The number of promoted electrons in azete from energy bounds alone

Azete, C₃H₃N, is the planar ring N–CH–CH–CH, numbered 1 to 4 in that order. The ring atoms lie on a circle in the yz plane, with z pointing from its centre to N1 and numbers increasing from +z towards +y, and outside bonds are radial. It has N1–C2 = 1.28, C2–C3 = 1.55, C3–C4 = 1.34, C4–N1 = 1.55 and C–H = 1.09 Å. Ĥ is the Coulomb Hamiltonian of 4 π electrons (24 more are frozen) in 4 orbitals: π₁² π₂² of Hartree–Fock (RHF) in cc-pVDZ, and the 2 virtual π combinations closest to the STO-3G space. Its rounded integrals define a finite-basis problem, not the continuum one. Energies are in mEh, with totals counted from E(RHF) = −169.648 Eh. The Fock levels are π₁ −521 (34% on N1), π₂ −316 (34% on C3), π₃ 171 (32% on C2) and π₄ 360 (28% on C3). Percentages are uncertified weights of orbitals on atoms and, below, of vectors in excitations i → a of the RHF determinant (only the largest are listed).

ψ is the lowest of 20 ¹A′ states (in Cs), and A is the number of promoted electrons, the total occupation of the orbitals that RHF leaves empty. Operators are projected on these states. Enclose ⟨A⟩ in ψ from the concavity of the lowest energy of Ĥ + λA, using a sharp floor under the second level and these trial states, found anew at each λ in fixed orbitals: Ritz vectors in the Hartree–Fock determinant's Krylov spaces. Bounds are rounded outwards. Widths are taken from the printed bounds; other table entries, intermediate steps and diagnostics use unrounded values.

As exceptions, the worked example's bounds on ⟨A⟩, its δ, each λ* and ratios quoted in the text come from the printed numbers. The Ritz bound U is rounded up, and Temple's L down.

The RHF value is 0. A's spectrum lies between A₋ = 0 and A₊ = 4. With ψ as a trial state, the lowest ¹A′ level of Ĥ + λA obeys E₀(λ) ≤ E₀(0) + λ⟨A⟩. So ⟨A⟩ is enclosed by a Ritz bound U ≥ E₀(0) and Temple's L = E − σ²/(β − E) ≤ E₀(±λ), where E and σ are a trial state's mean energy and spread. β is the second level (at λ = 0, 64% π₂ → π₃) rounded down, and is proved by an untimed Cholesky factorization after lifting the lowest state. λ is in mEh.

Krylov 4 (4 functions) has U = −64.721. At λ = 50, L = −56.7344 − 10.684²/(265 + 56.7344) ≈ −57.090, so ⟨A⟩ ≥ (−57.090 + 64.721)/50 ≈ 0.152. At λ = −20, L = −68.6100 − 15.560²/(177 + 68.6100) ≈ −69.596, so ⟨A⟩ ≤ (−64.721 + 69.596)/20 ≈ 0.244.
λ | E | σ | β | L | ⟨A⟩
−100 | −90.595 | 27.8 | 41 | −96.460 | ≤ 0.318
−50 | −75.443 | 18.9 | 129 | −77.194 | ≤ 0.250
−20 | −68.610 | 15.6 | 177 | −69.596 | ≤ 0.244
−10 | −66.607 | 14.7 | 192 | −67.438 | ≤ 0.272
−5 | −65.651 | 14.2 | 198 | −66.419 | ≤ 0.340
0 | −64.722 | 13.8 | 205 | −65.431 | –
10 | −62.943 | 13.1 | 218 | −63.553 | ≥ 0.116
20 | −61.263 | 12.4 | 231 | −61.790 | ≥ 0.146
50 | −56.734 | 10.7 | 265 | −57.090 | ≥ 0.152
100 | −50.544 | 8.60 | 319 | −50.744 | ≥ 0.139
200 | −41.548 | 6.10 | 423 | −41.629 | ≥ 0.115

Summed over excited states, the uncertified curvature −E₀″(0) is χ = 2×0.195²/271 (64% π₂ → π₃) + 2×0.283²/612 (32% π₁ π₂ → π₃²) + 2×0.232²/687 (39% π₁ → π₄) + 2×0.315²/956 (51% π₁ π₂ → π₃ π₄) + … ≈ 0.00120. If the uncertainty δ = U − L(0) = 0.710 and χ stayed constant, ±λ would give a width of 2δ/λ + χλ, which is least, 0.083, at λ* = √(1.420/0.00120) ≈ 34. Of the actual 0.092, rounding aside, about 42% comes from curvature, 34% from the error of U and the rest from the errors of L. Upper bounds E cannot replace L: doing so at λ = ±5 would claim [0.1804, 0.1858], and miss the true 0.1899.

For each trial space, trying round λ in a range set by λ*, the excitation gap and A's spread, and with the width in units of 0.190, the distance from RHF's 0 to the uncertified true 0.190:
trial | dimension | ms each | δ | λ* | best λ tried | lower | upper | width
RHF | 1 | <0.1 | 230 | 620 | 1000, −50 | A₋ | A₊ | 21
Krylov 2 | 2 | 0.3 | 23 | 200 | 200, −50 | 0.05 | 0.91 | 4.5
Krylov 4 | 4 | 0.6 | 0.71 | 34 | 50, −20 | 0.152 | 0.244 | 0.48
Krylov 6 | 6 | 0.9 | 0.0096 | 4.0 | ±5 | 0.1851 | 0.1950 | 0.052
Krylov 8 | 8 | 1 | 0.00027 | 0.67 | ±0.5 | 0.1890 | 0.1908 | 0.0095

From Krylov 4 to Krylov 8, δ shrinks 2600-fold and the width 51-fold. Every other configuration has A ≥ 1, so the RHF determinant has a weight of at least 0.8092 in ψ. The largest changes of occupation from RHF are π₁ −0.071, π₂ −0.119, π₃ +0.121 and π₄ +0.069 (uncertified).